Temple's inequality by Wick ordering in two dimensions

(a) A particle in two dimensions has H = −∇² + V with V = x⁴/4 + y⁴/10 − x²y/5 + x² + y² (ħ²/2m = 1). E₀ is its lowest energy. Enclose E₀ from the mean and variance of H in a Gaussian.
(b) As in (a), with V = x⁴/4 + y⁴/10 − x²y/4 + x² + y².
(c) As in (a), with V = x⁴/4 + y⁴/10 − x²y + x² + y².

Bounds are rounded outwards (lower ones down, upper ones up), and energy variances are rounded up. Gaps and percentages come from the rounded numbers as printed.

(a) The ground state is unchanged by every reversal of coordinates that keeps V; let E₁ be the next such level. With V₀ = x² + 121y²/100,
  V − V₀ = (1/4)(x² − 2y/5)² + (1/10)(y² − 13/10)² + y²/100 − 169/1000
V₀'s first such excited state is the one that grows as y times its Gaussian, at 1 + 11/10 + 11/5 = 43/10, so E₁ ≥ 43/10 − 169/1000 > 41/10 = ρ. If E₁ ≥ ρ, then (H − E₀)(H − ρ) ≥ 0, so a state of mean energy η < ρ and variance σ² gives Temple's bounds η − σ²/(ρ − η) ≤ E₀ ≤ η.

If a Gaussian φ² gives x the variance α, the Wick powers :x²: = x² − α, :x³: = x³ − 3αx and :x⁴: = x⁴ − 6αx² + 3α² are orthogonal, with ⟨(:xⁿ:)²⟩ = n!αⁿ. Mixed powers are their products. In them, the constant term of Hφ/φ is η and the rest gives σ².

Take φ = e^(−3x²/4 − y²/2), with variances (1/3, 1/2). Then
  Hφ/φ = x⁴/4 + y⁴/10 − x²y/5 − 5x²/4 + 5/2
    = (1/4):x⁴: + (1/10):y⁴: − (1/5):x²y: − (3/4):x²: + (3/10):y²: − (1/15):y: + 269/120
  σ² = (1/4)²(8/27) + (1/10)²(3/2) + (1/5)²(1/9) + (3/4)²(2/9) + (3/10)²(1/2) + (1/15)²(1/2) ≤ 0.211
with 59% of that from :x²:. So η = 269/120 and E₀ ≥ 269/120 − 0.211/(41/10 − 269/120) > 2.128.

Take φ = e^(−5x²/8 − 9y²/16), with variances (2/5, 4/9). Then
  Hφ/φ = x⁴/4 + y⁴/10 − x²y/5 − 9x²/16 − 17y²/64 + 19/8
    = (1/4):x⁴: + (1/10):y⁴: − (1/5):x²y: + (3/80):x²: + (1/960):y²: − (2/25):y: + 23881/10800
  σ² = (1/4)²(384/625) + (1/10)²(2048/2187) + (1/5)²(32/225) + (3/80)²(8/25) + (1/960)²(32/81) + (2/25)²(4/9) ≤ 0.0568
with 68% of that from :x⁴:. So η = 23881/10800 and E₀ ≥ 23881/10800 − 0.0568/(41/10 − 23881/10800) > 2.181.

So 2.181 ≤ E₀ ≤ 2.212, a gap of 1.4% of the zero-point energy. Numerically (uncertified) E₀ ≈ 2.2052. On the same scale the lower bounds 2.128 and 2.181 miss it by 3.5% and 1.1%, and the upper bounds 2.242 and 2.212 by 1.7% and 0.31%.

(b) With V₀ = x² + y²,
  V − V₀ = (1/4)(x² − y/2)² + (1/10)(y² − 5/4)² + 3y²/16 − 5/32
V₀'s first such excited state is the one that grows as y times its Gaussian, at 1 + 1 + 2 = 4, so E₁ ≥ 4 − 5/32 > 19/5 = ρ.

Take φ = e^(−3x²/4 − y²/2), with variances (1/3, 1/2). Then
  Hφ/φ = x⁴/4 + y⁴/10 − x²y/4 − 5x²/4 + 5/2
    = (1/4):x⁴: + (1/10):y⁴: − (1/4):x²y: − (3/4):x²: + (3/10):y²: − (1/12):y: + 269/120
  σ² = (1/4)²(8/27) + (1/10)²(3/2) + (1/4)²(1/9) + (3/4)²(2/9) + (3/10)²(1/2) + (1/12)²(1/2) ≤ 0.214
with 58% of that from :x²:. So η = 269/120 and E₀ ≥ 269/120 − 0.214/(19/5 − 269/120) > 2.104.

Take φ = e^(−9x²/14 − 9y²/16), with variances (7/18, 4/9). Then
  Hφ/φ = x⁴/4 + y⁴/10 − x²y/4 − 32x²/49 − 17y²/64 + 135/56
    = (1/4):x⁴: + (1/10):y⁴: − (1/4):x²y: − (41/588):x²: + (1/960):y²: − (7/72):y: + 8359/3780
  σ² = (1/4)²(2401/4374) + (1/10)²(2048/2187) + (1/4)²(98/729) + (41/588)²(49/162) + (1/960)²(32/81) + (7/72)²(4/9) ≤ 0.0578
with 59% of that from :x⁴:. So η = 8359/3780 and E₀ ≥ 8359/3780 − 0.0578/(19/5 − 8359/3780) > 2.174.

So 2.174 ≤ E₀ ≤ 2.212, a gap of 1.7% of the zero-point energy. Numerically (uncertified) E₀ ≈ 2.2041. On the same scale the lower bounds 2.104 and 2.174 miss it by 4.5% and 1.4%, and the upper bounds 2.242 and 2.212 by 1.7% and 0.36%.

(c) With V₀ = x²/4 + y²,
  V − V₀ = (1/4)(x² − y²/3 − 2y/3 + 1/6)² + (13/180)(y² − 10y/13 − 25/26)² + (1/6)(xy − 2x)² + (1/78)(y − 2)² − 1/8
V₀'s first such excited state is the one that grows as x² times its Gaussian, at 1/2 + 1 + 1 + 1 = 7/2, so E₁ ≥ 7/2 − 1/8 = 27/8 = ρ.

Take φ = e^(−x²/2 − y²/2), with variances (1/2, 1/2). Then
  Hφ/φ = x⁴/4 + y⁴/10 − x²y + 2
    = (1/4):x⁴: + (1/10):y⁴: − :x²y: + (3/4):x²: + (3/10):y²: − (1/2):y: + 181/80
  σ² = (1/4)²(3/2) + (1/10)²(3/2) + (1/4) + (3/4)²(1/2) + (3/10)²(1/2) + (1/2)²(1/2) ≤ 0.81
with 35% of that from :x²:. So η = 181/80 and E₀ ≥ 181/80 − 0.81/(27/8 − 181/80) = 2185/1424 > 1.534.

Take φ = e^(−5x²/8 − 5y²/8), with variances (2/5, 2/5). Then
  Hφ/φ = x⁴/4 + y⁴/10 − x²y − 9x²/16 − 9y²/16 + 5/2
    = (1/4):x⁴: + (1/10):y⁴: − :x²y: + (3/80):x²: − (129/400):y²: − (2/5):y: + 1109/500
  σ² = (1/4)²(384/625) + (1/10)²(384/625) + (16/125) + (3/80)²(8/25) + (129/400)²(8/25) + (2/5)²(2/5) ≤ 0.271
with 47% of that from :x²y:. So η = 1109/500 and E₀ ≥ 1109/500 − 0.271/(27/8 − 1109/500) > 1.983.

So 1.983 ≤ E₀ ≤ 2.218, a gap of 11% of the zero-point energy. Numerically (uncertified) E₀ ≈ 2.1533. On the same scale the lower bounds 1.534 and 1.983 miss it by 29% and 7.9%, and the upper bounds 2.263 and 2.218 by 5.1% and 3.0%.